Is Seidl's plan optimal for two particles with a Gaussian repulsion?

On a continuous line, the unit cells from x = 0 to 11 have constant densities ρ = A 0.25, B 0.15, C 0.1, D 0.1, E 0.25, F 0.3, G 0.3, H 0.2, J 0.1, K 0.1, L 0.15. Pairs at distance d repel with w = exp(−d²/42.25). V is the least mean repulsion of any plan, a joint distribution of the 2 positions with density ρ.

Bounds on V are rounded outwards (lower ones down, upper ones up), and percentages come from the printed numbers. Numbers after “at least” are rounded down, and those after “within” up, as is the constant κ.

With ∫xρ = 10.55 and ∫x²ρ ≈ 73.27, the mean d² of a pair is at most 2(73.27 − 111.3/2) ≈ 35.2, which would need a fixed centre of mass. As w is falling and convex in d², V ≥ 0.434.

The running totals of ρ are 0.25, 0.4, 0.5, 0.6, 0.85, 1.15, 1.45, 1.65, 1.75, 1.85, 2. Seidl's plan puts particles where they reach t and t + 1, for t uniform in (0, 1), moving linearly through
t | positions | repulsion, at the unrounded positions
0 | 0, 5.5 | 0.489
0.15 | 0.6, 6 | 0.501
0.25 | 1, 6.33 | 0.510
0.4 | 2, 6.83 | 0.575
0.45 | 2.5, 7 | 0.619
0.5 | 3, 7.25 | 0.652
0.6 | 4, 7.75 | 0.717
0.65 | 4.2, 8 | 0.711
0.75 | 4.6, 9 | 0.632
0.85 | 5, 10 | 0.553
1 | 5.5, 11 | 0.489
Integrating over t gives V ≤ 0.5766038. The plan would be optimal if w were convex in d, but w is concave below d ≈ 4.60. The tangent at d = 7.29 stays under w down to 0, and using it on that stretch makes w convex and gives V ≥ 0.5260731. The two differ because neighbours come within 3.75.

A plan on cell centres becomes a continuous one, with the same distances, when all particles slide together across their cells. This one gives V ≤ 0.5553:
probability | cells | d | repulsion, rounded
0.2 | AG | 6 | 0.42653
0.05 | AH | 7 | 0.31356
0.15 | BH | 6 | 0.42653
0.1 | CJ | 6 | 0.42653
0.1 | DK | 6 | 0.42653
0.1 | EG | 2 | 0.90967
0.15 | EL | 6 | 0.42653
0.15 | FF | 0 | 1.00000

For a lower bound, take any plan and round each coordinate up or down at random, independently and without bias, to a mesh of spacing h. That adds a variance of h²/6 on average, so if w″ ≤ κ the repulsion rises by at most κh²/6 for each pair. Here w″ peaks at d² = 63.375, and κ = 0.0212 suffices. Whatever the plan, each cell's weight goes equally to its ends, giving node occupations m. So for any potential u on the nodes, the rounded plan costs at least the mesh bound, Σmu + min(repulsion − Σu), minimized over all their configurations. For h = 1, with an optimal u rounded:
x = 0, 1, 2, 3, 4, 5, 6, 7, 8, 9, 10, 11: m = 0.125, 0.2, 0.125, 0.1, 0.175, 0.275, 0.3, 0.25, 0.15, 0.1, 0.125, 0.075; u = 0.0382, 0.1511, 0.2641, 0.3771, 0.49, 0.5882, 0.5649, 0.4519, 0.3389, 0.2259, 0.113, 0
Rounded down, Σmu is 0.72321 and the minimum is −0.17657, with particles at 0 and 6.

Finer meshes, with upper bounds from sliding plans across cells of side h (the best of which stands for V in gap/V), give
h | nodes | mesh bound | κh²/6, rounded up | V ≥ | V ≤ | gap/V | time
1 | 12 | 0.5466 | 0.0036 | 0.5430 | 0.5553 | 2.2% | 0.01 s
1/2 | 23 | 0.54984 | 0.00089 | 0.54895 | 0.55195 | 0.54% | 0.01 s
1/4 | 45 | 0.55051 | 0.00023 | 0.55028 | 0.55111 | 0.15% | 0.02 s
1/8 | 89 | 0.550712 | 0.000056 | 0.550656 | 0.550844 | 0.034% | 0.04 s
1/16 | 177 | 0.550753 | 0.000014 | 0.550739 | 0.550786 | 0.0085% | 0.09 s
1/32 | 353 | 0.5507634 | 0.0000035 | 0.5507599 | 0.5507727 | 0.0023% | 0.2 s

In the finest mesh plan, particles come as close as 0.031, and the centre of mass has variance 1.6, against 2.9 in Seidl's. A particle's mean distance to its nearest neighbour, by its cell, is (uncertified)
cell | A | B | C | D | E | F | G | H | J | K | L
Seidl's plan | 5.42 | 5.08 | 4.52 | 4.00 | 4.28 | 5.35 | 5.11 | 4.04 | 4.10 | 4.70 | 5.25
mesh plan | 6.28 | 6.16 | 6.06 | 6.06 | 4.17 | 0.50 | 4.55 | 6.19 | 6.06 | 6.06 | 6.23

The best of these bounds are 0.5507599 ≤ V ≤ 0.5507727, so Seidl's plan is too high by at least 4.6%. Changing the range in w = exp(−d²/s), and taking the better of the mesh h = 1/16 and the bounds from Seidl's plan:
s | V ≥ | V ≤ | Seidl's plan | which is
4 | 0.006546 | 0.006547 | 0.006547 | optimal, as the tangent at d = 2.25 leaves w unchanged at all its distances
16 | 0.242317 | 0.242340 | 0.242340 | within 0.0095%, but not proved optimal
110.25 | 0.76597 | 0.76600 | 0.80820 | too high by at least 5.5%
380.25 | 0.9163 | 0.9164 | 0.9399 | too high by at least 2.5%